Bosons with pair hopping on the ABAB chain at filling 1/2

Each site of the infinite ABAB chain (sites of two types alternate) holds any number of bosons, n = b†b. An A site (1/2 of all) has 2 neighbours, and a B site has 2 neighbours.
H = −Σ_⟨ij⟩ K_ij + Σ u_i, with K_ij = b_i†b_j + (1/3)b_i†²b_j² + h.c. and u = 2n(n − 1), to which B sites add 4n.
Bound e, the lowest energy per site at mean density ⟨n⟩ = 1/2.

Bounds and percentage ranges are rounded outwards (lower ends down, upper ends up). Gaps and other percentages come from the printed numbers.

Anderson's bound writes H as a sum of overlapping cluster Hamiltonians h, each at least its lowest level. Single bonds need no chemical potential here. Each h conserves N = Σ n, so small N can be diagonalized (levels at or near the minimum are rounded down, to certified floors). For the tail of large N, h is bounded by a sum of one-site floors, since K_ij ≤ κ_i + κ_j with κ = (2/3)n + (1/3)n².
A bond, from A to B, has h = −K₁₂ + ½u₁ + ½u₂. On |0, 2⟩, |1, 1⟩, |2, 0⟩ it is [6, −√2, −2/3; −√2, 2, −√2; −2/3, −√2, 2]. For N = 0…2 the lowest levels are 0, −0.41422, 0.2064. For whole n the floor is (2/3)n² − (5/3)n ≥ n − 8/3 on A and (2/3)n² + (1/3)n ≥ n on B, so h ≥ N − 8/3, which is at least 0.33333 from N = 3 on. So e ≥ −0.41422 ≥ −0.4143.

For the star of bonds around a B site, let h be u + 0.29n at the centre, plus the mean of u + 0.29n − 2K over its 2 neighbours. For N = 0…4 the lowest levels are 0, −0.29154, −0.2906, 0.7028, 2.1997. For whole n the floor is (4/3)n² + (287/300)n ≥ 2n on the centre and (2/3)n² − (913/600)n ≥ 2n − 4.565 on each of 2 tips, so h ≥ 2N − 9.13, which is at least 0.87 from N = 5 on. The stars add up to H with u replaced by u + 0.29n, so e ≥ −0.145 + 1/2 × (−0.29154) ≥ −0.2908.

Trial states bound e from above. The best Gutzwiller product of one-site states that was found has probabilities P(0), P(1), … ≈ 0.240, 0.691, 0.067, 0.002, <0.001, … with |⟨b⟩| = 0.73 on A, and 0.842, 0.148, 0.009, 0.001, <0.001, … with |⟨b⟩| = 0.41 on B. From its unrounded amplitudes, on-site energy 0.5051 and hopping −0.6272 give e ≤ −0.1221. Products of clusters of 2 sites, holding 1/2 of the bonds, give −0.1599. Matrix-product states of bond dimension 2, 4, 8 and 12 give −0.2284, −0.2585, −0.2586 and −0.2587.

In the table, a cluster's bonds first have equal weights within a class, each with its share of its ends. Then each u, n and bond gets its own weight. The chemical potential is optimized for every entry. Sectors up to the listed N are certified one by one, on symmetric states, which hold the lowest level by Perron–Frobenius. An asterisk means that the tail's floor is reached, so a higher N could do better. Gaps from the reweighted bounds to −0.2587 are relative to T = 0.534, the size of the hopping energy in the matrix-product state.
clusters | sites | N ≤ | states in the largest sector | e ≥ (equal) | e ≥ (reweighted) | gap | seconds
bonds | 2 | 24 | 25 | −0.4143 | −0.4143 | 29% | 0.1
stars | 3, 3 | 5 | 12 | −0.3314 | −0.2905 | 6.0% | 0.2
4 consecutive sites | 4 | 6 | 84 | −0.3074 | −0.2897* | 5.8% | 0.2
5 consecutive sites | 5, 5 | 9 | 365 | −0.2946 | −0.2685 | 1.8% | 1
6 consecutive sites | 6 | 13 | 8568 | −0.2875 | −0.2683* | 1.8% | 6
7 consecutive sites | 7, 7 | 15 | 27192 | −0.2826 | −0.2626* | 0.73% | 18
8 consecutive sites | 8 | 14 | 116280 | −0.2792 | −0.2656* | 1.3% | 140

For the 7 consecutive sites, leaving the weights of n, of u or of the bonds unoptimized gives −0.2678, −0.2671 or −0.2727. With all weights free, also making equivalent sites agree on every P(n) up to n = 4 gives −0.2624. Thus −0.2624 ≤ e ≤ −0.2587, and the Gutzwiller bound is too high by 25% to 27% of T.

With the hopping scaled by s, using reweighted 6 consecutive sites:
s | e ≥ | Gutzwiller e ≤ | its largest |⟨b⟩|
1/4 | −0.0157 | 0.0001 | 0
1/2 | −0.0633 | 0.0001 | <0.01
3/4 | −0.1457 | −0.0089 | 0.47
5/4 | −0.4327 | −0.3055 | 0.79
As e is concave in s, the true hopping energy at s = 1 is at least (−0.4327 + 0.2587)/0.25 = −0.696 and at most (−0.2587 + 0.1457)/0.25 = −0.452.